Eight electrons with spin and two valleys in a two-dimensional parabolic dot

N = 8 electrons with spin and two valleys have H = Σ½(pᵢ² + rᵢ²) + ΣV(rᵢⱼ) on ℝ², in oscillator units, with V = 0.25/r for each of 28 pair distances r. E is the ground-state energy.

Bounds are rounded outwards (lower ones down, upper ones up), and the constants in the Onsager bound in the safe direction. Gaps come from the printed numbers.

Filling shells gives 4 × 1 + 4 × 2 = 12 for V = 0, of which 11 is internal. Keeping fractions x of the internal kinetic energy and y of the trap leaves 11√(xy).

Tangent: convexity in r² gives 1/r ≥ 3/(2 × 1.95) − r²/(2 × 1.95³). Over 28 pairs that uses 8 × 0.25/1.95³ = 0.26973 of the trap, so E ≥ 1 + 11√0.73027 + 10.5/1.95, at least 15.78.

Pairs: give them 0.3 of the kinetic energy and 0.54 of the trap, as 0.6p²/8 + 0.54r²/16 + 0.25/r each. Its levels are certified to be at least 0.3269 if even and 0.3609 if odd, and the Young diagram [4²] allows the most even pairs, (28 + 8)/2 = 18. So E ≥ 1 + 11√(0.7 × 0.46) + 18 × 0.3269 + 10 × 0.3609 ≥ 16.73. Giving them everything, as Hall and Post do, yields 16.48.

Onsager: centre a countercharge 8 on the centre of mass, ρ = 0, with surface density ∝ √(2.65² − ρ²). In the plane its potential is at least 6π(1 − ρ²/14.045)/2.65, and its self-energy is 19.2π/2.65. Spreading each electron on a sphere of radius 2.65/√24 costs at most √24/2.65. As field energy is positive, ΣV + 0.25323 × ½Σρᵢ² ≥ 0.25 × (34.142 − 14.790) up to rounding, so E ≥ 1 + 11√0.74677 + 4.838, at least 15.34.

From above, average the C(8, 4) determinants of least quanta at internal frequency Ω. By relative quanta q, with 1/r in units of √(πΩ/2):
q | pairs | ⟨1/r⟩ | product
0 | 195/14 | 1 | 13.929
1 | 85/7 | 1/2 | 6.071
2 | 27/14 | 1/2 | 0.964
The sum is 20.964, so the energy is 1 + 5.5(Ω + 1/Ω) + 6.569√Ω, and Ω = 0.77 gives E ≤ 18.15.

Relative to the shift 18.15 − 12, the gaps are 39% for the tangent, 23% for pairs and 46% for Onsager, so 16.73 ≤ E ≤ 18.15.

For other N:
N | free | tangent point | tangent bound | radius | Onsager | Ω | upper
4 | 4 | 1.55 | 5.01 | 2.3 | 4.64 | 0.76 | 5.76
7 | 10 | 1.85 | 12.91 | 2.6 | 12.45 | 0.78 | 14.78
9 | 14 | 1.95 | 18.77 | 2.7 | 18.38 | 0.76 | 21.70
16 | 32 | 2.25 | 45.97 | 2.95 | 46.93 | 0.72 | 54.15